Effective mass along ∇y from the ground state's density, in an oblique lattice with plane group p2

In the infinite continuum, H = −∇² + (∇²√ρ)/√ρ has ground state √ρ, where

ρ = 1 + 0.35 C₁ − 0.5 C₂
C₁ = cos x
C₂ = cos(2x − y)

The coordinates are the phases of the reciprocal basis vectors, in which ∇² = ∂x² + 0.5∂x∂y + 1.25∂y². For small k along ∇y the lowest band is φ|k|². Bound φ = m/m*, which is also a mean-field condensate's superfluid fraction at this density.

Bounds are rounded outwards (lower ones down, upper ones up). Percentages come from the printed numbers.

For periodic u, the state √ρ exp(iκ(y + u)) has energy κ²J, where J = ⟨ρ|∇(y + u)|²⟩ is a mean over the cell. The best u is exact to order κ², so φ = min J/1.25. Term by term, 0.15 ≤ ρ ≤ 1.85, so φ ≥ 0.15. By Cauchy–Schwarz, any conserved current also gives a lower bound. A uniform one gives φ ≥ 1/⟨1/ρ⟩ ≥ 0.73. At fixed y, ρ averages to 1, so no u(y) improves on φ ≤ 1.

Any u has a residual r = ∇·ρ∇(y + u), and correcting it would lower J by exactly ⟨r (−∇·ρ∇)⁻¹ r⟩. Replacing ρ there by its extremes puts the minimum between J − R/0.15 and J − R/1.85, where R = ⟨r (−∇²)⁻¹ r⟩. These six waves are needed, with −∇²f = tf:

wave | t | mean square
f₁ = sin x | 1 | 1/2
f₂ = sin(2x − y) | 4.25 | 1/2
f₃ = sin(x − y) | 1.75 | 1/2
f₄ = sin 2x | 4 | 1/2
f₅ = sin(3x − y) | 8.75 | 1/2
f₆ = sin(4x − 2y) | 17 | 1/2

∇y·∇C₁ = −0.25 f₁ and ∇y·∇C₂ = 0.75 f₂. So u = 0 has r = −0.0875 f₁ − 0.375 f₂ and R = 0.0875²×(1/2)/1 + 0.375²×(1/2)/4.25 ≈ 0.02037, giving 0.891 ≤ φ ≤ 0.992. Next vary u in f₁ and f₂.

−∇·(C₁∇f₁) = f₄
−∇·(C₂∇f₁) = (3/8) f₃ + (11/8) f₅
−∇·(C₁∇f₂) = (5/4) f₃ + 3 f₅
−∇·(C₂∇f₂) = (17/4) f₆

With coefficients c₁ and c₂, J = 1.25 + 0.0875 c₁ + 0.375 c₂ + 0.5 c₁² + 2.125 c₂². Near its minimum, u = −0.087 f₁ − 0.088 f₂ has J ≈ 1.22963 and
r = −0.0005 f₁ − 0.001 f₂ + 0.0221875 f₃ + 0.03045 f₄ + 0.0325875 f₅ − 0.187 f₆.
Then R ≈ 0.00135 (its largest parts being 76% from f₆, 10% from f₃ and 8.6% from f₄), so 0.9765 ≤ φ ≤ 0.9832. The best u has the symmetry of ∇y·∇ρ, and all such waves up to a cutoff give:

symmetrized waves in u | J/1.25 ≤ | φ ≥ | φ ≤ | width/(1 − φ) | time
6 with t ≤ 4.25 | 0.9835 | 0.9773 | 0.9830 | 32% | 1 ms
14 with t ≤ 10.75 | 0.9835 | 0.9775 | 0.9830 | 31% | 1 ms
31 with t ≤ 21.25 | 0.98241 | 0.98142 | 0.98233 | 5.1% | 2 ms
69 with t ≤ 47 | 0.98222 | 0.98201 | 0.98220 | 1.1% | 2 ms
152 with t ≤ 103.75 | 0.982167 | 0.982152 | 0.982166 | 0.078% | 3 ms
337 with t ≤ 233.75 | 0.98216278 | 0.98216257 | 0.98216276 | 0.0011% | 7 ms

So 1.01816118 ≤ m*/m ≤ 1.01816139. Second order in ρ − 1 gives 1 − 0.02037/1.25, which is provably too high, by about 8.6% of 1 − φ. Along ∇x, φ lies in [0.8067, 0.8068], so that direction is heavier.

Changing the modulation gives:

ρ | second order | certified φ
1 + 0.175 C₁ − 0.25 C₂ | 0.9959 | [0.9958, 0.9959]
1 − 0.5 C₂ | 0.9868 | [0.9858, 0.9859]
1 + 0.35 C₁ | 0.9969 | [0.9968, 0.9969]